Ising model on the square-hexagon-dodecagon lattice, with J₁, J₁′, J₂, Y and h

The infinite square-hexagon-dodecagon lattice has sites (1,−4), (3,−4), (4,−3), (4,−1), (−4,1), (3,1), (4,2), (−4,3), (1,3), (−3,4), (−1,4), (2,4), repeated with periods (5,5) and (−5,10), with metric R² = x² + xy + y². Each site has a spin σ = ±1, and H = Σ J σᵢσⱼ + Σ Y σᵢσⱼσₖσₗ − Σ h σᵢ, counting each pair once, with couplings labelled by symmetry class. Y acts on every image of the rectangle (3,1), (4,2), (1,3), (2,4) (1/4 per site).

class | R² | example | pairs per site
1 | 3 | (3,1) to (4,2) | 1/2
1′ | 3 | (4,−1) to (3,1) | 1/2
2 | 4 | (3,1) to (1,3) | 1/2

Bound the ground-state energy per site, E₀, for (J₁, J₁′, J₂, Y, h) = (3, −3, 3, 1, 4), (4, −4, −2, 1, 1) and (20, −21, 19, −8, 2).

With spatial averages M = ⟨σ⟩, C = ⟨σᵢσⱼ⟩ and U = ⟨σᵢσⱼσₖσₗ⟩, the energy per site is E = (1/2)J₁C₁ + (1/2)J₁′C₁′ + (1/2)J₂C₂ + (1/4)YU − hM. An inequality that holds in every state of a small cluster can be averaged over all the cluster's symmetry images. That makes it a linear constraint on these moments in any configuration, periodic or not. Below, a, b, c, … are the values on a cluster's sites, in order, and brackets give the classes of their pairs. Each step adds a constraint that the last optimum violates, and minimizes E again. The steps were picked from a wider search, with the final certificate known.

For (3, −3, 3, 1, 4), E = −4M + (3/2)C₁ − (3/2)C₁′ + (3/2)C₂ + (1/4)U. Term by term, E ≥ −35/4 at the moments (M, C₁, C₁′, C₂, U) = (1, −1, 1, −1, −1).
On the pair a (3,1), b (1,3) [in class 2], L₁ = ⟨(1−a)(1−b)⟩ = 1 − 2M + C₂ ≥ 0. It was −2 at the last optimum; now linear programming gives E ≥ −23/4 at (1, −1, 1, 1, −1).
On (3,1), (4,2) [in class 1], L₂ = ⟨(1−a)(1−b)⟩ = 1 − 2M + C₁ ≥ 0. It was −2; now E ≥ −19/4 at (0, −1, 1, −1, −1).
On the rectangle a (3,1), b (4,2), c (1,3), d (2,4), add these lines, whose means follow the arrows:
  ac + bd → 2C₂
  abcd → U
Over 2⁴ states the least sum is −1, so L₃ = 1 + 2C₂ + U ≥ 0. It was −2; now E ≥ −17/4 at (0, −1, 1, −1, 1).
On a (4,−1), b (7,−1), c (3,1), d (6,1), e (4,2), add:
  2bd + ce → 3C₁
  −ac − 2de → −3C₁′
  ab − be → 0, in a further class 4, with R² = 9
Over 2⁵ states the least sum is −4, so L₄ = 4 + 3C₁ − 3C₁′ ≥ 0. It was −2; now E ≥ −47/12 at (1/3, −1/3, 1, −1/3, −1/3).
The certificate is E + 47/12 = L₁ + L₂ + (1/4)L₃ + (1/6)L₄ + (1 − C₁′), in which no term is negative. From above, a search of periodic cells suggests σ = −1 only at (1,−7), (2,−6), (4,−3), (−12,1), (8,1), (1,3), (−6,4), (−1,4), with periods (5,5), (15,−15) (24-site cell). Per cell 8 of 12, 0 of 12 and 8 of 12 pairs are antiparallel, which matches the optimum, so E₀ = −47/12.
Relative to the ordering energy (a uniformly random configuration’s energy minus this one’s), 47/12, the gap went 123%, 47%, 21%, 8.5%, 0, and dropping one constraint reopens it to 34% (L₁), 21% (L₂), 4.3% (L₃) or 8.5% (L₄). For general couplings the multipliers are (J₂ − Y)/2 on L₁, (Y + h − J₂)/2 on L₂, Y/4 on L₃, (J₁ + J₂ − Y − h)/6 on L₄ and (Y + h − J₁ − J₁′ − J₂)/2 on (1 − C₁′). Varying h alone, the proof holds for 2 ≤ h ≤ 5. Below 2 the structure is beaten by σ = −1 only where x − y ≡ 2, 5, 10, 13, 22, 23 mod 30 (24-site cell), with moments (0, −1/3, 1, −1, 1). Above 5 it is beaten by σ = −1 only at (4,−3), (8,1), (−11,2), (2,4), (1,6), (1,11), with periods (5,5), (15,−15) (24-site cell), with moments (1/2, 0, 1, 0, −1).

For (4, −4, −2, 1, 1), E = −M + 2C₁ − 2C₁′ − C₂ + (1/4)U. With L₁ to L₄, E ≥ −17/4 at (1/3, −1/3, 1, 1, −1).
On the sites of L₃, add:
  −(ac + bd) → −2C₂
  abcd → U
Over 2⁴ states the least sum is −1, so L₅ = 1 − 2C₂ + U ≥ 0. It was −2; now E ≥ −15/4 at (1/3, −1/3, 1, 1, 1).
The certificate is E + 15/4 = (1/2)L₂ + (1/2)L₄ + (1/4)L₅ + (1/2)(1 − C₁′) + (1/2)(1 − C₂). Take σ = −1 only at (1,−4), (3,−4), (−1,−3), (4,−3), (−3,−1), (4,−1), (−4,1), (3,1), (−4,3), (1,3), (−3,4), (−1,4), with periods (15,0), (0,15) (36-site cell). Per cell 12 of 18, 0 of 18 and 0 of 18 pairs are antiparallel, which matches the optimum, so E₀ = −15/4.
Relative to the ordering energy, 15/4, the gap went 13%, 0, and dropping one constraint reopens it to 18% (L₂), 27% (L₄) or 13% (L₅). The simpler choice of σ = −1 only at (4,−3), (4,−1), (3,1), (1,3), (−3,4), (−1,4), with periods (5,5), (−5,10) (12-site cell) has moments (0, −1, 1/3, 1, 1), so the certificate's nonzero term is 1 − C₁′ = 2/3, and it lies (1/2)·(2/3) = 1/3 above the lower bound.

For (20, −21, 19, −8, 2), E = −2M + 10C₁ − (21/2)C₁′ + (19/2)C₂ − 2U. With L₁ to L₅, E ≥ −76/3 at (0, −1/3, 1, −1, 1).
The certificate is E + 76/3 = L₁ + (10/3)L₄ + (1/2)(1 − C₁′) + (17/2)(1 + C₂) + 2(1 − U). Take σ = −1 only where x − y ≡ 2, 5, 10, 13, 22, 23 mod 30 (24-site cell). Per cell 8 of 12, 0 of 12 and 12 of 12 pairs are antiparallel, which matches the optimum, so E₀ = −76/3.
Relative to the ordering energy, 76/3, dropping one constraint reopens the gap to 2.6% (L₁) or 26% (L₄). As C₁ = −1/3 + (1/3)L₄ − (1 − C₁′), any configuration within ε of E₀ has −1/3 − 2ε ≤ C₁ ≤ −1/3 + (1/10)ε.

The searches whose results were kept took 0.03 s, with candidate clusters and inequalities already listed.